Handy–Bessis bounds for a symmetric top in the potential −cos θ + 2 cos²θ − 12 cos³θ, with M = 3 and K = −2

A symmetric top, whose axis is at an angle θ to a field, has H = J² + V with V = −cos θ + 2 cos²θ − 12 cos³θ. Energies are in units of the rotational constant B, and leave out the constant (A − B)K². The angular momentum is M = 3 about the field and K = −2 about the axis, and J is not truncated. Bound the lowest level of this sector, E₀.

Bounds, including derived ones, are rounded outwards (lower ones down, upper ones up). Widths and widening factors come from the printed numbers, and keep two significant digits.

Let z = cos θ, with a prime for d/dz. The lowest state has no node, so μₜ = ∫zᵗ Gψ dz, with G = (1 − z)^(5/2) (1 + z)^(1/2), are the moments of a positive measure. For a test function Gh, (H − E)Gh = GR with
  R = (z² − 1)h″ + (8z + 4)h′ + (−12z³ + 2z² − z + 12 − E)h.
At E = E₀, ∫GRψ dz = 0. Taking h = zᵗ gives
  −12μₜ₊₃ + 2μₜ₊₂ − μₜ₊₁ + [(t + 3)(t + 4) − E]μₜ + 4tμₜ₋₁ − t(t − 1)μₜ₋₂ = 0
With μ₀ = 1, in terms of E, μ₁ and μ₂,
  μ₃ = (12 − E − μ₁ + 2μ₂)/12
  μ₄ = (36 − E + 119μ₁ − 6Eμ₁ − 4μ₂)/72
  μ₅ = (−36 + E + 205μ₁ − 3Eμ₁ + 535μ₂ − 18Eμ₂)/216
  μ₆ = (8892 − 967E + 18E² − 1999μ₁ + 30Eμ₁ + 5186μ₂ − 72Eμ₂)/2592

Their Hankel matrix must be positive, also when weighted by 1 − z². For instance,
  μ₂μ₄ − μ₃² = (−144 + 24E − E² + 24μ₁ − 2Eμ₁ + 24μ₂ + 2Eμ₂ − μ₁² + 242μ₁μ₂ − 12Eμ₁μ₂ − 12μ₂²)/144 ≥ 0
Where that fails, some h has R > 0, which the integral above forbids at E₀. At E = 13.3,
  h = z³ + 2z² + 3z + 3
  h′ = 3z² + 4z + 3
  h″ = 6z + 4
  R = −12z⁶ − 22z⁵ − 33z⁴ − 3.3z³ + 48.4z² + 27.1z + 4.1
R is positive for −1 < z < 1, with minimum 0.19 at z ≈ −0.300. As h > 0 too, the local energy E + R/h exceeds E, and E₀ > 13.3 (Barta).
At E = 14.784,
  h = z⁵ + 15z⁴ + 15z³ − 5.5z² + 36z + 55.53
  h′ = 5z⁴ + 60z³ + 45z² − 11z + 36
  h″ = 20z³ + 180z² + 90z − 11
  R = −12z⁸ − 178z⁷ − 151z⁶ + 138.216z⁵ + 180.24z⁴ + 39.38z³ − 8.628z² − 1.754z + 0.40448
R is positive for −1 < z < 1, with minimum 0.069 at z ≈ −0.396. Also h > 0, so E₀ > 14.784.
At E = 16,
  h = −z − 1.2
  h′ = −1
  h″ = 0
  R = 12z⁴ + 12.4z³ − 1.4z² − 2.8z + 0.8
R is positive for −1 < z < 1, with minimum 0.25 at z ≈ 0.266. Here h < 0, so the local energy E + R/h is below E, and E₀ < 16.
At E = 14.82,
  h = −z⁵ − 300z⁴ − 310z³ + 166z² − 880z − 1367
  h′ = −5z⁴ − 1200z³ − 930z² + 332z − 880
  h″ = −20z³ − 3600z² − 1860z + 332
  R = 12z⁸ + 3598z⁷ + 3121z⁶ − 2369.18z⁵ − 1172z⁴ + 1272.2z³ + 545.88z² − 3.4z + 2.94
R is positive for −1 < z < 1, with minimum 2.0 at z ≈ −0.550. Here h < 0, so the local energy E + R/h is below E, and E₀ < 14.82.
The table has the best bounds found as more moments are used, each with an exactly checked h. Diagonalization guides the search for E. The interval's width is relative to the first excitation energy in this sector, E₁ − E₀ ≈ 8.68.

moments up to | matrix size | E₀ | width | seconds
z⁴ | 3 | [6.4, 15.6] | 1.1 | 0.02
z⁶ | 4 | [13.7, 15.00] | 0.15 | 0.02
z⁸ | 5 | [14.787, 14.812] | 0.0029 | 0.04
z¹⁰ | 6 | [14.7961, 14.79743] | 1.5×10⁻⁴ | 0.04
z¹² | 7 | [14.79699, 14.797115] | 1.4×10⁻⁵ | 0.04
z¹⁴ | 8 | [14.7970814, 14.7970842] | 3.2×10⁻⁷ | 0.04

With moments up to z⁸: leaving out the matrix weighted by 1 − z² widens the interval to [−105.5, 14.86], by a factor of 4800.

E₀ is concave in the coefficient of z³ in V, with slope ⟨z³⟩. The same method gives E₀ ≥ 14.9911517 at −14 and E₀ ≥ 14.5826856 at −10. The chords to E₀ ≤ 14.7970842 at −12 put ⟨z³⟩ in [−0.108, −0.097], and diagonalization gives −0.102.

Perturbation theory about the free top multiplies its lowest state by 1 + h₁ + h₂ + …, with
  h₁ = (289z − 136z² + 144z³)/360
  h₂ = (−95081959z + 203984776z² − 149871024z³ + 188341200z⁴ − 63106560z⁵ + 34214400z⁶)/555984000
Its partial sums, of the terms as rounded, compare with the best bounds on E₀ as follows.

order | energy term | sum | (sum − nearer bound)/(E₁ − E₀)
0 and 1 | 479/30 ≈ 15.96667 | 15.96667 | 0.13
2 | ≈ −1.41784 | 14.54883 | −0.029
3 | ≈ 0.19167 | 14.74050 | −0.0065
4 | ≈ 0.10761 | 14.84811 | 0.0059
5 | ≈ −0.04776 | 14.80035 | 3.8×10⁻⁴
6 | ≈ −0.01677 | 14.78358 | −0.0016

Let E* be the lowest level for M = 4. With test functions (1 − z)³ (1 + z) h,
  R = (z² − 1)h″ + (10z + 4)h′ + (−12z³ + 2z² − z + 20 − E)h
  −12μₜ₊₃ + 2μₜ₊₂ − μₜ₊₁ + [(t + 4)(t + 5) − E]μₜ + 4tμₜ₋₁ − t(t − 1)μₜ₋₂ = 0
  μ₃ = (20 − E − μ₁ + 2μ₂)/12
  μ₄ = (44 − E + 179μ₁ − 6Eμ₁ − 4μ₂)/72
  μ₅ = (−44 + E + 235μ₁ − 3Eμ₁ + 751μ₂ − 18Eμ₂)/216
At E = 22.054,
  h = −z⁵ + 40z⁴ + 57z³ − 28z² + 97.2z + 216.07
  h′ = −5z⁴ + 160z³ + 171z² − 56z + 97.2
  h″ = −20z³ + 480z² + 342z − 56
  R = 12z⁸ − 482z⁷ − 603z⁶ + 342.054z⁵ + 698.44z⁴ + 224.482z³ − 19.548z² − 9.7188z + 0.99222
R is positive for −1 < z < 1, with minimum 0.070 at z ≈ −0.424. Also h > 0, so E* > 22.054.
At E = 22.24,
  h = −z³ + 100z² − 140z − 350
  h′ = −3z² + 200z − 140
  h″ = −6z + 200
  R = 12z⁶ − 1202z⁵ + 1881z⁴ + 3786.24z³ + 1404z² + 69.6z + 24
R is positive for −1 < z < 1, with minimum 6.9 at z ≈ −0.622. Here h < 0, so the local energy E + R/h is below E, and E* < 22.24.
Moments up to z¹⁴ put E* in [22.06151204, 22.0615129], and E* − E₀ in [7.26442784, 7.26443150].